The saturation field of a Heisenberg magnet on an infinite decorated chain of three sites per cell

Site i has spin sᵢ and spin vector Sᵢ (ħ = 1). H is the sum of h over all shifts of the site numbers by multiples of 3. When −BΣᵢ Sᵢᶻ is added, the fully polarized state is a ground state exactly when B ≥ B*. Enclose B* for
  (a) h = S₁·S₃ + S₁·S₄ + S₂·S₃ + S₃·S₅ + S₃·S₆, with all spins 1/2
  (b) h = 2S₁·S₃ + S₁·S₄ + 2S₂·S₃ + S₃·S₅ + S₃·S₆, with all spins 1/2
  (c) h = 2S₁·S₃ + 2S₁·S₄ + 3S₂·S₃ + 2S₃·S₅ + 3S₃·S₆, with all spins 1/2
  (d) h = S₁·S₃ + S₁·S₄ + S₂·S₃ + 2S₃·S₅ + 2S₃·S₆, with all spins 1/2

Bounds are rounded outwards (lower ones down, upper ones up). Percentages come from the rounded numbers as printed.

(a) Put nᵢ = sᵢ − Sᵢᶻ ≥ 0 and let J be the couplings. Counted from the polarized state, the energy is Σ Jnᵢnⱼ + Σ (B − Σⱼ Jsⱼ)nᵢ plus the transverse exchange. With |A|² = A†A, that exchange is the cross part of W/2, where
  W = (2/7)|2S₁⁺ + S₃⁺|² + (1/7)|3S₁⁺ + S₃⁺|² + |S₁⁺ + S₄⁺|² + |S₃⁺ + S₅⁺ + S₆⁺|² + translates.
The rest of W is Σ κᵢSᵢ⁻Sᵢ⁺, and Sᵢ⁻Sᵢ⁺ = nᵢ(2sᵢ + 1 − nᵢ) ≤ 2sᵢnᵢ. Both W and Σ Jnᵢnⱼ are nonnegative and can be dropped. So no number of flips lowers the energy once B ≥ Σⱼ Jsⱼ + κᵢsᵢ at every site:
site | Σⱼ Jsⱼ | κᵢ | field
1 | 3/2 | 8/7 + 9/7 + 1 + 1 = 31/7 | 26/7
2 | 1 | 1 | 3/2
3 | 5/2 | 2/7 + 1/7 + 1 + 1 = 17/7 | 26/7
So B* ≤ 26/7.

One magnon, made by Σ uᵢSᵢ⁻, lowers the energy if B < Σ Jsᵢsⱼ(uᵢ − uⱼ)²/Σ sᵢuᵢ². With u = (−1, 0, 2), changing sign from cell to cell,
  B* ≥ [(1/4)·3² + (3/4)·2² + (1/4)·4²]/[(1/2)·1² + (1/2)·2²] = 37/10 = 3.7.

Hence 3.7 ≤ B* ≤ 3.7143, a gap of 0.39% of the lower bound.

(b) Now
  W = (25/28)|2S₁⁺ + S₃⁺|² + (1/14)|3S₁⁺ + S₃⁺|² + |S₁⁺ + S₄⁺|² + (1/4)|4S₂⁺ + S₃⁺|² + |S₃⁺ + S₅⁺ + S₆⁺|² + translates.
It is enough that B reach these fields:
site | Σⱼ Jsⱼ | κᵢ | field
1 | 2 | 25/7 + 9/14 + 1 + 1 = 87/14 | 143/28
2 | 3/2 | 4 + 1 = 5 | 4
3 | 7/2 | 25/28 + 1/14 + 1/4 + 1 + 1 = 45/14 | 143/28
So B* ≤ 143/28.

With u = (−3, −1, 6), changing sign from cell to cell,
  B* ≥ [(1/2)·9² + (1/4)·6² + (1/2)·7² + (1/4)·5² + (1/4)·12²]/[(1/2)·3² + (1/2)·1² + (1/2)·6²] = 465/92 ≥ 5.0543.

Hence 5.0543 ≤ B* ≤ 5.1072, a gap of 1.0% of the lower bound.

(c) Now
  W = (1/2)|4S₁⁺ + S₃⁺|² + 2|S₁⁺ + S₄⁺|² + (1/4)|4S₂⁺ + S₃⁺|² + |S₃⁺ + S₆⁺|² + 2|S₃⁺ + S₅⁺ + S₆⁺|² + translates.
It is enough that B reach these fields:
site | Σⱼ Jsⱼ | κᵢ | field
1 | 3 | 8 + 2 + 2 = 12 | 9
2 | 5/2 | 4 + 2 = 6 | 11/2
3 | 13/2 | 1/2 + 1/4 + 1 + 1 + 2 + 2 = 27/4 | 79/8
So B* ≤ 79/8.

With u = (−1, 0, 5), changing sign from cell to cell,
  B* ≥ [(1/2)·6² + (1/2)·2² + (5/4)·5² + (3/4)·10²]/[(1/2)·1² + (1/2)·5²] = 505/52 ≥ 9.7115.

Hence 9.7115 ≤ B* ≤ 9.875, a gap of 1.7% of the lower bound.

(d) Now
  W = (1/4)|4S₁⁺ + S₃⁺|² + |S₁⁺ + S₄⁺|² + (1/4)|S₃⁺ + 4S₅⁺|² + |S₃⁺ + S₆⁺|² + |S₃⁺ + S₅⁺ + S₆⁺|² + translates.
It is enough that B reach these fields:
site | Σⱼ Jsⱼ | κᵢ | field
1 | 3/2 | 4 + 1 + 1 = 6 | 9/2
2 | 3/2 | 4 + 1 = 5 | 4
3 | 4 | 1/4 + 1/4 + 1 + 1 + 1 + 1 = 9/2 | 25/4
So B* ≤ 25/4.

With u = (−1, 1, 7), changing sign from cell to cell,
  B* ≥ [(3/4)·8² + (1/4)·2² + (1/4)·6² + (1/2)·14²]/[1² + (1/2)·7²] = 104/17 ≥ 6.1176.

Hence 6.1176 ≤ B* ≤ 6.25, a gap of 2.2% of the lower bound.